He in a trap, lowest ³S state: a lower bound from the local energy, built term by term

Electrons 1 and 2 move around a fixed nucleus of charge 2. Their distances from it are a and b, and from each other u, and ∇ acts on the coordinates of both. A harmonic trap of frequency 0.6 pulls both towards the nucleus. E is the lowest level with orbital angular momentum 0 whose spatial wave function is antisymmetric in 1 and 2. In atomic units
  H = −∇²/2 + V, with V = −2/a − 2/b + 1/u + 9a²/50 + 9b²/50.
A large variational calculation gives E ≈ −0.88785 (computed). The task is to prove a lower bound without a basis set.

Use Hylleraas's coordinates s = a + b, t = a − b and u. Let p = ab, and let c = (a² + b² − u²)/(2ab) be the cosine of the angle at the nucleus. So V = 1/u − 2s/p + 9s²/100 + 9t²/100, and the configurations are |t| ≤ u ≤ s. The lowest state is unique and has no nodes beyond those that its symmetry forces, so it is χ times a function of s, t and u that is even in t, where χ = st. As ∇²χ = 0, ∇²(χf) = χΔf, where Δf = ∇²f + 2∇χ·∇f/χ. Then
  |∇s|² = 2, |∇t|² = 2, |∇u|² = 2, ∇s·∇t = 0, ∇s·∇u = s(1 − c)/u, ∇t·∇u = t(1 + c)/u, Δs = 4/s + 2s/p, Δt = 4/t − 2t/p, Δu = 8/u.

The local energy of φ = χ exp(−S) is
  W = Hφ/φ = V + ΔS/2 − |∇S|²/2.
For any state ψ of this form, integration by parts gives ⟨ψ|H − W|ψ⟩ = ∫|∇ψ − ψ∇φ/φ|²/2 ≥ 0, so E ≥ inf W (Barta's inequality). Here S must be finite inside the region. It may have cusps, but no kink across a surface, which would add a delta function to W. W is concave in the coefficients of S, so optimizing them is a convex problem with one constraint for each configuration, and only a few constraints are active. Adding a multiple of f to S changes W at the rate Δf/2 − ∇S·∇f. It can raise the best bound by at most its coefficient times the sum of these rates, weighted by the active constraints' Lagrange multipliers. Limits are for ε → 0⁺. Where W diverges, the constraint is that its leading coefficient is not negative, and the rates are those of that coefficient. The rates use the printed coefficients. Multipliers and optimized values are only computed. The multipliers add up to 1, apart from those where W diverges, and negligible ones are left out. “Proved” means that W ≥ the bound, with its denominators cleared, was verified rigorously for all configurations by Bernstein subdivision. Proved bounds are rounded down, and the gaps and their percentages come from the bounds and E as printed.

Start with S = αs + βu + γ(a² + b²), for which
  W = 2α/s + (4β + 1)/u + 6γ − β² + 2γa/s + 2γa/t + 2γb/s − 2γb/t + (α − 2)s/p + 9s²/100 + 9t²/100 − (α + γa + γb)² − (γa − γb)² − βs(1 − c)(α + γa + γb)/u − βt(1 + c)(γa − γb)/u.
With γ = −0.03, β = −0.1 and α = 2, E ≥ −1.28 is proved, which leaves a gap of 0.39 to the computed E.
At the optimum, the active constraints are:
  (1) s = 2.77, t = 0, u = 2.06 (96° apart as seen from the nucleus): multiplier 0.81
  (2) s = 2.6, t = 1.5, u = 1.5 (in line on the same side of the nucleus): multiplier 0.19
  (3) s = 2 + ε, t = 2, u = 2 (electron 2 at the nucleus, in line on the same side of the nucleus): εW → 2α − 4, multiplier 0.67
Constraint (2) lies on u = t, where
  W = 2α/s + γ(s + t)/s + γ(s − t)/s + (4β + 1)/t + γ(s + t)/t − γ(s − t)/t + 6γ + 9s²/100 + 9t²/100 + 4(α − 2)s/(s² − t²) − (α + 0.5γ(s + t) + 0.5γ(s − t))² − (β + 0.5γ(s + t) − 0.5γ(s − t))².

Each new term comes from a scan of simple ones, with constants sized from the variational wave function. Every candidate in turn is added, with all the coefficients roughly optimized, and one is picked by how much of the gap it closes, with a penalty for a long Δf. The other candidates shown are sampled afterwards, favouring those that gain, but leaving out any that beat it or nearly tie. Pairs of the candidates shown are tried too, though some may be skipped. A pair is kept only if it looks clearly better than those tried that include the term picked and have no tiny coefficient. The search also tries dropping a term that it added earlier, or changing any constant in it. These tries are reported only when they are adopted.

Round 1. About 90 candidates are tried for a term δf, including these:
  f = t²/(1 + u)², Δf = 12/(1 + u)² − 4t²/(p(1 + u)²) − 8t²(3 + c)/(u(1 + u)³) + 12t²/(1 + u)⁴.
  f = u³/(1 + s)³, Δf = 36u/(1 + s)³ − 18su(1 − c)/(1 + s)⁴ − 12u³/(s(1 + s)⁴) − 6su³/(p(1 + s)⁴) + 24u³/(1 + s)⁵.
  f = u²/s, Δf = 4(4 + c)/s − 2u²/(sp).
  f = t²u/(1 + s)³, Δf = 4t²(3 + c)/(u(1 + s)³) + 12u/(1 + s)³ − 4t²u/(p(1 + s)³) + 6st²(c − 1)/(u(1 + s)⁴) − 12t²u/(s(1 + s)⁴) − 6st²u/(p(1 + s)⁴) + 24t²u/(1 + s)⁵.
  f = t²/(10 + t²), Δf = 12/(10 + t²) − 4t²/(p(10 + t²)) − 28t²/(10 + t²)² + 4t⁴/(p(10 + t²)²) + 16t⁴/(10 + t²)³.
  f = t²/s, Δf = 12/s − 6t²/(sp).
  f = u², Δf = 20.
With all the coefficients optimized again:
  f | rates at (1), (2), (3) | weighted sum | best δ | bound
  t²/(1 + u)² | 0.64, −0.81, −0.89 | −0.23 | no gain (meaning under about 1% of what is left to gain)
  u³/(1 + s)³ | 0.12, 0.73, −0.59 | −0.16 | no gain
  u²/s | 0.11, 4.7, −2 | −0.36 | −0.025 | −1.27
  t²u/(1 + s)³ | 0.23, 0.48, −1.2 | −0.53 | no gain
  t²/(10 + t²) | 0.6, 0.094, −0.41 | 0.23 | 0.40 | −1.23
  t²/s | 2.2, 1.6, −6 | −1.9 | −0.22 | −1.02
  u² | −0.92, 11, 0 | 1.3 | 0.0063 | −1.27
Keep t²/s, so that S = αs + βu + γ(a² + b²) + δt²/s.
With δ = −0.22, γ = 0.15, β = −0.04 and α = 1.42, E ≥ −1.027 is proved, which leaves a gap of 0.14.
At the optimum, the active constraints are:
  (1) s = 3.1, t = 0.1, u = 3.1 (in line on opposite sides of the nucleus): multiplier 0.51
  (2) s = 2.33, t = 1.81, u = 1.81 (in line on the same side of the nucleus): multiplier 0.46
  (3) s = 2.2, t = 1.4, u = 2.2 (in line on opposite sides of the nucleus): multiplier 0.03
  (4) s = ε, t = 0, u = ε (both at the nucleus, in line on opposite sides of the nucleus): εW → 6α + 4β + 6δ − 7, multiplier 0.041
Constraint (1) lies on s = u, where
  W = γ(t + u)/t − γ(u − t)/t + (2α + 4β + 6δ + 1)/u + γ(t + u)/u + γ(u − t)/u + 6γ + 9t²/100 + 9u²/100 − 12δt²/(u(u² − t²)) + 4(α − 2)u/(u² − t²) − (α + β + 0.5γ(t + u) + 0.5γ(u − t) − δt²/u²)² − (0.5γ(t + u) − 0.5γ(u − t) + 2δt/u)².

Round 2. About 90 candidates are tried for a term ηf, including these:
  f = t²u/s², Δf = 8t²(1 + c)/(s²u) + 12u/s² + 4t²u/s⁴ − 8t²u/(s²p).
  f = t²/(1 + u), Δf = 12/(1 + u) − 4t²/(p(1 + u)) − 4t²(3 + c)/(u(1 + u)²) + 4t²/(1 + u)³.
  f = t²u/s, Δf = 2t²(5 + 3c)/(su) + 12u/s − 6t²u/(sp).
  f = su, Δf = 2s(5 − c)/u + 4u/s + 2su/p.
With all the coefficients optimized again:
  f | rates at (1), (2), (3), (4) | weighted sum | best η | bound
  t²u/s² | 1.9, 0.92, −0.22, 6 | 1.6 | 0.041 | −0.978
  t²/(1 + u) | 1.5, −3.5, 0.76, 0 | −0.82 | −0.045 | −0.988
  t²u/s | 6.0, 1.8, −0.96, 0 | 3.9 | no gain
  su | −11, 8.2, −1.1, 0 | −1.9 | no gain
Keep t²u/s², so that S = αs + βu + γ(a² + b²) + δt²/s + ηt²u/s².
With η = 0.04, δ = −0.25, γ = 0.155, β = −0.076 and α = 1.436, E ≥ −0.981 is proved, which leaves a gap of 0.093.
At the optimum, the active constraints are:
  (1) s = 2.65, t = 1.74, u = 1.86 (38° apart as seen from the nucleus): multiplier 0.42
  (2) s = 3.4, t = 0, u = 2.5 (95° apart as seen from the nucleus): multiplier 0.29
  (3) s = 2.08, t = 1.61, u = 2.08 (in line on opposite sides of the nucleus): multiplier 0.29
  (4) s = ε, t = 0, u = ε (both at the nucleus, in line on opposite sides of the nucleus): εW → 6α + 4β + 6δ + 6η − 7, multiplier 0.025

Round 3. About 90 candidates are tried for a term ζf, including these:
  f = ln(10 + s² + t²), Δf = 16(25 + 2s² + 2t²)/(10 + s² + t²)².
  f = u²/(3 + s²), Δf = 20/(3 + s²) − 8s²(1 − c)/(3 + s²)² − 12u²/(3 + s²)² − 4s²u²/(p(3 + s²)²) + 16s²u²/(3 + s²)³.
  f = ln(10 + s²), Δf = 12/(10 + s²) + 4s²/(p(10 + s²)) − 8s²/(10 + s²)².
  f = t²/(1 + u).
  f = u³/s, Δf = 6u(5 + c)/s − 2u³/(sp).
  f = st²/(s² + t²), Δf = 4(3s² − t²)(s⁴ − 4s²t² + t⁴)/(s(s² + t²)²(s² − t²)).
  f = u²/(1 + u), Δf = 20/(1 + u) − 16u/(1 + u)² + 4u²/(1 + u)³.
With all the coefficients optimized again:
  f | rates at (1), (2), (3), (4) | weighted sum | best ζ | bound
  ln(10 + s² + t²) | −0.094, −0.37, 0.22, 0 | −0.083 | −0.80 | −0.957
  u²/(3 + s²) | 0.98, 0.051, −1.8, 0 | −0.096 | −0.037 | −0.977
  ln(10 + s²) | −0.11, −0.65, 0.68, 0 | −0.038 | −0.30 | −0.972
  t²/(1 + u) | −0.93, 1.7, −1.1, 0 | −0.22 | −0.020 | −0.975
  u³/s | 11.5, −0.666, −13.0, 0 | 0.87 | no gain
  st²/(s² + t²) | −0.345, 1.76, −1.91, 6 | −0.038 | no gain
  u²/(1 + u) | 1.59, −0.995, −1.45, 0 | −0.041 | −0.073 | −0.976
Keep ln(10 + s² + t²), so that S = αs + βu + γ(a² + b²) + δt²/s + ηt²u/s² + ζ ln(10 + s² + t²).
With ζ = −0.8, η = 0.03, δ = −0.19, γ = 0.188, β = −0.077 and α = 1.568, E ≥ −0.96 is proved, which leaves a gap of 0.072.
At the optimum, the active constraints are:
  (1) s = 3.9, t = 0, u = 2.7 (88° apart as seen from the nucleus): multiplier 0.35
  (2) s = 2.32, t = 1.59, u = 1.59 (in line on the same side of the nucleus): multiplier 0.29
  (3) s = 1.71, t = 1.27, u = 1.71 (in line on opposite sides of the nucleus): multiplier 0.28
  (4) s = 2.5, t = 0, u = 2.2 (123° apart as seen from the nucleus): multiplier 0.08

Round 4. About 90 candidates are tried for a term κf, including these:
  f = st²/(s² + t²).
  f = u³/s.
  f = u³/(3 + s)³, Δf = 36u/(3 + s)³ − 18su(1 − c)/(3 + s)⁴ − 12u³/(s(3 + s)⁴) − 6su³/(p(3 + s)⁴) + 24u³/(3 + s)⁵.
  f = t²u/s.
  f = ln(10 + a²) + ln(10 + b²), Δf = 6/(10 + a²) + 4a/(s(10 + a²)) + 4a/(t(10 + a²)) − 4a²/(10 + a²)² + 6/(10 + b²) + 4b/(s(10 + b²)) − 4b/(t(10 + b²)) − 4b²/(10 + b²)².
  f = t²/(20 + u²), Δf = 12/(20 + u²) − 4t²/(p(20 + u²)) − 4t²(7 + 2c)/(20 + u²)² + 16t²u²/(20 + u²)³.
With all the coefficients optimized again:
  f | rates at (1), (2), (3), (4) | weighted sum | best κ | bound
  st²/(s² + t²) | 1.54, −0.647, −1.87, 2.4 | 0.020 | no gain
  u³/s | −0.762, 13.6, −8.63, −2.52 | 1.1 | no gain
  u³/(3 + s)³ | 0.0081, 0.21, −0.16, −0.046 | 0.015 | 0.15 | −0.956
  t²u/s | 4.2, 6.0, −7.0, 5.3 | 1.7 | no gain
  ln(10 + a²) + ln(10 + b²) | −0.57, 0.12, 0.37, 0.026 | −0.059 | −0.60 | −0.941
  t²/(20 + u²) | 0.22, −0.099, −0.13, 0.24 | 0.031 | 0.21 | −0.953
Keep ln(10 + a²) + ln(10 + b²), so that S = αs + βu + γ(a² + b²) + δt²/s + ηt²u/s² + ζ ln(10 + s² + t²) + κ(ln(10 + a²) + ln(10 + b²)).
With κ = −0.6, ζ = −0.7, η = 0.04, δ = −0.184, γ = 0.215, β = −0.078 and α = 1.615, E ≥ −0.943 is proved, which leaves a gap of 0.055.
At the optimum, the active constraints are:
  (1) s = 3.03, t = 1.94, u = 1.94 (in line on the same side of the nucleus): multiplier 0.39
  (2) s = 1.94, t = 1.45, u = 1.94 (in line on opposite sides of the nucleus): multiplier 0.37
  (3) s = 2.4, t = 0.1, u = 2.2 (133° apart as seen from the nucleus): multiplier 0.2
  (4) s = 6, t = 0, u = 3 (60° apart as seen from the nucleus): multiplier 0.04

Round 5. About 80 candidates are tried for a term νf, including these:
  f = u²/(2 + u), Δf = 20/(2 + u) − 16u/(2 + u)² + 4u²/(2 + u)³.
  f = t²u/s.
  f = u²/(5 + u), Δf = 20/(5 + u) − 16u/(5 + u)² + 4u²/(5 + u)³.
  f = u³/s.
  f = t⁴/(1 + s)⁴, Δf = 40t²/(1 + s)⁴ − 8t⁴/(p(1 + s)⁴) − 16t⁴/(s(1 + s)⁵) − 8st⁴/(p(1 + s)⁵) + 40t⁴/(1 + s)⁶.
With all the coefficients optimized again:
  f | rates at (1), (2), (3), (4) | weighted sum | best ν | bound
  u²/(2 + u) | 1.7, −0.97, −0.91, −0.81 | 0.090 | 0.15 | −0.930
  t²u/s | 7.0, −7.5, 5.5, 3 | 1.2 | no gain
  u²/(5 + u) | 1.17, −0.561, −0.545, −0.538 | 0.12 | 0.11 | −0.932
  u³/s | 13.1, −10.8, −3.77, 0.795 | 0.39 | no gain
  t⁴/(1 + s)⁴ | 0.26, −0.013, 0.0015, 0 | 0.097 | 0.071 | −0.936
Keep u²/(2 + u), so that S = αs + βu + γ(a² + b²) + δt²/s + ηt²u/s² + ζ ln(10 + s² + t²) + κ(ln(10 + a²) + ln(10 + b²)) + νu²/(2 + u).
With ν = 0.16, κ = −0.8, ζ = −0.6, η = 0.04, δ = −0.184, γ = 0.22, β = −0.195 and α = 1.616, E ≥ −0.932 is proved, which leaves a gap of 0.044.
At the optimum, the active constraints are:
  (1) s = 2.15, t = 1.61, u = 2.15 (in line on opposite sides of the nucleus): multiplier 0.41
  (2) s = 2.57, t = 1.55, u = 1.55 (in line on the same side of the nucleus): multiplier 0.41
  (3) s = 2.6, t = 0.1, u = 2.6 (in line on opposite sides of the nucleus): multiplier 0.12
  (4) s = 6.3, t = 0, u = 4.7 (96° apart as seen from the nucleus): multiplier 0.06

Round 6. Try other constants in the term ln(10 + s² + t²), written as ln(k + s² + t²):
  k = 2: −0.919
  k = 5: −0.917
Keep k = 5, so that S = αs + βu + γ(a² + b²) + δt²/s + ηt²u/s² + ζ ln(5 + s² + t²) + κ(ln(10 + a²) + ln(10 + b²)) + νu²/(2 + u).
With ν = 0.18, κ = −0.9, ζ = −0.41, η = 0.04, δ = −0.178, γ = 0.2156, β = −0.21 and α = 1.6328, E ≥ −0.919 is proved, which leaves a gap of 0.031.
At the optimum, the active constraints are:
  (1) s = 2.6, t = 1.57, u = 1.57 (in line on the same side of the nucleus): multiplier 0.406
  (2) s = 2.15, t = 1.68, u = 2.15 (in line on opposite sides of the nucleus): multiplier 0.32
  (3) s = 2.14, t = 0, u = 2.14 (in line on opposite sides of the nucleus): multiplier 0.19
  (4) s = 5.9, t = 0, u = 5.1 (120° apart as seen from the nucleus): multiplier 0.08
  (5) s = 3.1, t = 1.9, u = 1.9 (in line on the same side of the nucleus): multiplier 0.004

Round 7. About 70 candidates are tried for a term τf, including these:
  f = u/(3 + s), Δf = 8/(u(3 + s)) − 2s(1 − c)/(u(3 + s)²) − 4u/(s(3 + s)²) − 2su/(p(3 + s)²) + 4u/(3 + s)³.
  f = u².
  f = t²/u, Δf = −4t²(2 + c)/u³ + 12/u − 4t²/(up).
  f = t²/(1 + u)².
  f = u³/s², Δf = 12u(2 + c)/s² + 4u³/s⁴ − 4u³/(s²p).
With all the coefficients optimized again:
  f | rates at (1), (2), (3), (4), (5) | weighted sum | best τ | bound
  u/(3 + s) | 0.54, −0.56, −0.29, −0.14, 0.43 | −0.025 | −0.15 | −0.9147
  u² | 10.6, −5.65, −4.26, −33.2, 10.1 | −0.93 | −0.0032 | −0.9163
  t²/u | −2.7, −1.2, 2.8, 1.2, −2.5 | −0.86 | −0.016 | −0.9064
  t²/(1 + u)² | −0.89, −0.12, 0.61, 0.16, −0.80 | −0.27 | −0.039 | −0.9096
  u³/s² | 5.2, −9.5, −3.3, −2.5, 4.6 | −1.7 | −0.0061 | −0.9095
Keep t²/u, so that S = αs + βu + γ(a² + b²) + δt²/s + ηt²u/s² + ζ ln(5 + s² + t²) + κ(ln(10 + a²) + ln(10 + b²)) + νu²/(2 + u) + τt²/u.
With τ = −0.016, ν = 0.19, κ = −0.9, ζ = −0.42, η = 0.027, δ = −0.145, γ = 0.2146, β = −0.226 and α = 1.644, E ≥ −0.907 is proved, which leaves a gap of 0.019.

In all, S = 1.644s − 0.226u + 0.2146(a² + b²) − 0.145t²/s + 0.027t²u/s² − 0.42 ln(5 + s² + t²) − 0.9(ln(10 + a²) + ln(10 + b²)) + 0.19u²/(2 + u) − 0.016t²/u
gives E ≥ −0.907. The gap is 4.9% of the first one. Optimized, all the terms give −0.9064, and leaving out one that was added earlier would give:
  without t²/s: −0.936
  without t²u/s²: −0.914
  without ln(5 + s² + t²): −0.943
  without ln(10 + a²) + ln(10 + b²): −0.946
  without u²/(2 + u): −0.928